Beyond T2 with three-electron density matrices: methyl hydroperoxide (CH₃OOH) with its C–O1–O2–H4 dihedral at 150°, (6e, 6o)

The model geometry is Cs, with these bond lengths in Å: C–O1 1.40; O1–O2 1.43; C–H1, C–H2 1.09; C–H3 1.09; O2–H4 0.97. Angles: O2–O1–C 109°, H3–C–O1 104°, H1–C–O1 111°, H4–O2–O1 102°. Dihedrals: H1–C–O1–O2 61°, O2–O1–C–H3 180°, H4–O2–O1–C 180°. From there the two halves turn rigidly about O1–O2, until the dihedral C–O1–O2–H4 is 150°. H is the Coulomb Hamiltonian of 6 electrons in the 6 natural orbitals of a singlet CASSCF/cc-pVDZ solution, with 10 inner orbitals kept full. This finite model is defined by its integrals in double precision, and its lower bounds say nothing about the continuum.

Orbitals (main atomic weights):
1: σ(C–H1); H1 1s 44%, C 2p 44%
2: σ(O2–H4); O2 2p 64%, H4 1s 29%
3: σ(O1–O2); O2 2p 49%, O1 2p 48%
4: σ*(O1–O2); O1 2p 43%, O2 2p 42%
5: σ*(O2–H4); H4 1s 60%, O2 2p 22%, non-valence 10%
6: σ*(C–H1); H1 1s 52%, C 2p 28%

The determinant Φ with occupations |222000⟩ lies at −189.8129 hartree. E is H's lowest singlet eigenvalue, in millihartree (mEh) from there, and −E will be called the correlation energy. How much of the gap that the two-electron conditions leave do the four three-electron conditions close, and which of them matter?

Energy bounds are rounded outwards (lower ones down, upper ones up). The gaps and percentages that follow come from the printed numbers, and are rounded up where marked ≤.

⟨H⟩ is linear in the one- and two-electron density matrices (the moments), so its minimum under conditions that every state obeys is a lower bound, here certified in interval arithmetic. The minimizing moments are called the optimum. With annihilators a, occupations n = a†a and their total N, ⟨B†B⟩ ≥ 0 for any linear combination B of monomials aa (D), a†a† (Q) or a†a (G). For aaa (T1) or a†aa (T2), the three-electron terms cancel in ⟨B†B + BB†⟩ ≥ 0. The moments are spin-invariant, and obey the sum rules ⟨X(N − 6)⟩ = ⟨XS_z⟩ = 0 for X = 1 or a†a.

Full CI (175 singlet functions) gives a state Ψ with the leading weights |222000⟩ 0.949, |220200⟩ 0.028, |202020⟩ 0.0090, |022002⟩ 0.0084, |211110⟩ 0.0038, |200220⟩ 0.00040. Ψ proves E ≤ −88.9828 and is numerically exact, so a lower bound's gap to that is its own slack. With two-electron moments alone:
conditions | E ≥ | gap | gap over −E | seconds
DQG | −91.33 | 2.3472 | 2.6% | 0.2
DQG+T1 | −89.501 | 0.5182 | 0.58% | 0.4
DQG+T1+T2 | −89.0485 | 0.0657 | 0.074% | 2.0

T1 and T2 each ask only that a sum of two squares be positive. With three-electron moments as further unknowns, each square can be held positive alone: ⟨B†B⟩ ≥ 0 for B of type aaa (D3) and a†a†a† (Q3), which add up to T1, and a†aa (E3) and a†a†a (F3), which add up to T2. The sum rules, now also with X = a†a†aa, tie the 20 electron triples to the 15 pairs. The unknowns grow from 372 to 3,067, and the new conditions are matrices of these sizes.
operators | size
D3, Q3, spin 1/2 | 70
D3, Q3, spin 3/2 | 20
E3, F3, spin 1/2 | 216
E3, F3, spin 3/2 | 90

Each line below adds some of them to DQG+T1+T2. An eigenvalue is the least value of a condition's mean square over B with coefficients of norm 1, and the last column has those below −10⁻⁵ of the conditions left out, at the optimum found. That optimum is uncertified. Its three-electron moments do not enter ⟨H⟩ and need not be unique, so one violated inequality can sometimes be mended at no cost, even where the whole condition cannot.
added | E ≥ | gap over −E | share of the DQG+T1+T2 gap closed | seconds | eigenvalues
D3 and Q3 | −89.0483 | 0.074% | 0.3% | 30 | E3 −0.00096, F3 −0.00094
E3 | −88.9830 | ≤ 0.00023% | 99.7% | 34 | Q3 −0.00002, F3 −0.00003
F3 | −88.9830 | ≤ 0.00023% | 99.7% | 34 | D3 −0.00005, E3 −0.00005
E3 and F3 | −88.9829 | ≤ 0.00012% | 99.8% | 43 | –
all four | −88.9829 | ≤ 0.00012% | 99.8% | 47 | –

With D3 and Q3, the optimum violates E3, for example on orbitals 1 [σ(C–H1)], 2 [σ(O2–H4)], 3 [σ(O1–O2)], 4 [σ*(O1–O2)], 5 [σ*(O2–H4)] and 6 [σ*(C–H1)]. Take B₁ = a†₆↓a₂↑a₁↑, B₂ = a†₁↓a₆↑a₂↑ and B₃ = a†₃↓a₅↑a₄↑.
rounded mean of | Ψ | optimum
B₁†B₁ = n₁↑n₂↑(1−n₆↓) = n₁↑n₂↑ − n₁↑n₂↑n₆↓ | 0.97942 | 0.97933
B₂†B₂ = (1−n₁↓)n₂↑n₆↑ | 0.00870 | 0.00871
B₃†B₃ = (1−n₃↓)n₄↑n₅↑ | 0.00042 | 0.00036
B₁†B₂ = n₂↑a†₁↑a†₁↓a₆↓a₆↑ | −0.09215 | −0.09227
B₁†B₃ = a†₁↑a†₂↑a₆↓a†₃↓a₅↑a₄↑ = −a†₁↑a†₂↑a†₃↓a₆↓a₅↑a₄↑ | 0.00000 | −0.00054
B₂†B₃ = a†₂↑a†₆↑a₁↓a†₃↓a₅↑a₄↑ = a†₂↑a†₃↓a†₆↑a₅↑a₄↑a₁↓ | 0.00000 | −0.00025
For B = B₁ + 10B₂ + 6B₃, the last column gives ⟨B†B⟩ = 0.97933 + 100×0.00871 + 36×0.00036 − 20×0.09227 − 12×0.00054 − 120×0.00025 = −0.01859, against 0.02154 in Ψ. T2 lets this pass, because the optimum's ⟨BB†⟩ is about 36, which makes up for it. Imposing this 3×3 block alone gains next to nothing.

The optima can be compared with Ψ. In this selection, n with no arrow counts both spins.
rounded mean of | Ψ | all four | DQG+T1+T2 | DQG
n₁ | 1.982 | 1.982 | 1.982 | 1.982
n₂ | 1.977 | 1.977 | 1.977 | 1.975
n₃ | 1.938 | 1.938 | 1.938 | 1.936
n₄ | 0.062 | 0.062 | 0.062 | 0.064
n₅ | 0.023 | 0.023 | 0.023 | 0.025
n₆ | 0.018 | 0.018 | 0.018 | 0.018
a†₄↑a†₄↓a₃↓a₃↑ | −0.167 | −0.167 | −0.167 | −0.171
a†₅↑a†₅↓a₂↓a₂↑ | −0.096 | −0.096 | −0.097 | −0.101
a†₆↑a†₆↓a₁↓a₁↑ | −0.093 | −0.093 | −0.093 | −0.093

So −88.9829 ≤ E ≤ −88.9828. The three-electron conditions close the gap to 0.0001 mEh, for 24 times the run time.